Blume–Emery–Griffiths model on the edge-centred cubic lattice, with J₁, K₁, h and D

The infinite edge-centred cubic lattice consists of the integer points (x, y, z) with no odd coordinate (type A) or one (type B), with metric R² = x² + y² + z². Each site has a spin S = 0 or ±1, and H = Σ J SᵢSⱼ + Σ K Sᵢ²Sⱼ² + Σ D Sᵢ² − Σ h Sᵢ, counting each pair once, with couplings labelled by symmetry class.

class | R² | example | pairs per site
1 | 1 | (0,0,0) to (1,0,0), A–B | 3/2

Bound the ground-state energy per site, E₀, for (J₁, K₁, h, D) = (3, −1, 1, 2), (8, 8, 1, 1) and (−3, 2, 3, 1).

With spatial averages M = ⟨S⟩, Q = ⟨S²⟩, C = ⟨SᵢSⱼ⟩ and X = ⟨Sᵢ²Sⱼ²⟩, the energy per site is E = (3/2)J₁C₁ + (3/2)K₁X₁ − (1/4)hM_A − (3/4)hM_B + (1/4)DQ_A + (3/4)DQ_B. An inequality that holds in every state of a small cluster can be averaged over all the cluster's symmetry images. That makes it a linear constraint on these moments in any configuration, periodic or not. Below, a, b, c, … are the values on a cluster's sites, in order, and brackets give the classes of their pairs. Each step adds a constraint that the last optimum violates, and minimizes E again. The steps were picked from a wider search, with the final certificate known.

For (3, −1, 1, 2), E = −(1/4)M_A − (3/4)M_B + (1/2)Q_A + (3/2)Q_B + (9/2)C₁ − (3/2)X₁. Term by term, E ≥ −7 at the moments (M_A, M_B, Q_A, Q_B, C₁, X₁) = (1, 1, 0, 0, −1, 1).
On the site a (1,0,0) [type B], the integer N = a has ⟨N⟩ = M_B and ⟨N²⟩ = Q_B, so N(N−1) ≥ 0 gives L₁ = −M_B + Q_B ≥ 0. It was −1 at the last optimum; now linear programming gives E ≥ −25/4 at (1, 0, 0, 0, −1, 1).
On (0,0,0) [type A], (a)(a−1) ≥ 0 gives L₂ = −M_A + Q_A ≥ 0. It was −1; now E ≥ −6 at (0, 0, 0, 0, −1, 1).
On (0,0,0), (1,0,0) [types AB; in class 1], (a+b)(a+b−1) ≥ 0 gives L₃ = −M_A − M_B + Q_A + Q_B + 2C₁ ≥ 0. It was −2; now E ≥ −21/4 at (−1, 0, 1, 0, −1, 1).
On the sites of L₃, (a+b)(a+b+1) ≥ 0 gives L₄ = M_A + M_B + Q_A + Q_B + 2C₁ ≥ 0. It was −2; now E ≥ −9/2 at (−1, 1, 1, 1, −1, 1).
The certificate is E + 9/2 = (9/8)L₃ + (3/8)L₄ + (1/2)(1 + M_A) + (1 − Q_A) + (3/2)(1 + C₁) + (3/2)(1 − X₁), in which no term is negative. From above, a search of periodic cells suggests S = −1 on type A and S = +1 on type B. Per cell SᵢSⱼ sums to −6 over 6 pairs, which matches the optimum, so E₀ = −9/2.
Relative to the ordering energy (a uniformly random configuration’s energy minus this one’s), 2/3 + 9/2 = 31/6, the gap went 48%, 34%, 29%, 15%, 0, and dropping one constraint reopens it to 24% (L₃) or 15% (L₄). For general couplings the multipliers are (3h + 3D)/8 on L₃, (3D − 3h)/8 on L₄, h/2 on (1 + M_A), D/2 on (1 − Q_A), (3J₁ − 3D)/2 on (1 + C₁) and −3K₁/2 on (1 − X₁). Varying K₁ alone, the proof holds for K₁ ≤ 0.

For (8, 8, 1, 1), E = −(1/4)M_A − (3/4)M_B + (1/4)Q_A + (3/4)Q_B + 12C₁ + 12X₁. With L₁ to L₄, E ≥ −23/2 at (−1, 1, 1, 1, −1, 0).
On the sites of L₃, ab + a²b² ≥ 0 in all 3² states, so L₅ = C₁ + X₁ ≥ 0. It was −1; now E ≥ 0 at (1, 1, 1, 1, 0, 0).
The certificate is E = (1/2)L₁ + (1/4)L₃ + (23/2)L₅ + (1/2)X₁. Take S = 0 on type A and S = +1 on type B. Per cell SᵢSⱼ sums to 0 over 6 pairs, and the moments are (0, 1, 0, 1, 0, 0), so E₀ = 0.
Relative to the ordering energy, 6, the gap went 192%, 0, and dropping one constraint reopens it to 8.3% (L₁) or 192% (L₅). Dropping just L₃ costs nothing. In this structure (0,0,1), (0,1,0) and (1,0,0) and their periodic copies can each change at no cost, and no two share a term, so the residual entropy is at least (3/4) ln 2 per site.

For (−3, 2, 3, 1), E = −(3/4)M_A − (9/4)M_B + (1/4)Q_A + (3/4)Q_B − (9/2)C₁ + 3X₁. With L₁ to L₅, E ≥ −13/2 at (1, 1, 1, 1, 1, 0).
On the sites of L₃, −ab + a²b² ≥ 0 in all 3² states, so L₆ = −C₁ + X₁ ≥ 0. It was −1; now E ≥ −7/2 at (1, 1, 1, 1, 1, 1).
The certificate is E + 7/2 = (3/4)L₁ + (1/4)L₂ + 3L₆ + (1/2)(1 − M_A) + (3/2)(1 − M_B) + (3/2)(1 − C₁). Take S = +1 everywhere. Per cell SᵢSⱼ sums to 6 over 6 pairs, which matches the optimum, so E₀ = −7/2.
Relative to the ordering energy, 2 + 7/2 = 11/2, the gap went 55%, 0, and dropping one constraint reopens it to 14% (L₁), 4.5% (L₂) or 55% (L₆). As Q_A = 1 + L₂ − (1 − M_A), and Q_A ≤ 1 always, any configuration within ε of E₀ has 1 − 2ε ≤ Q_A ≤ 1.

The searches whose results were kept took 0.2 s.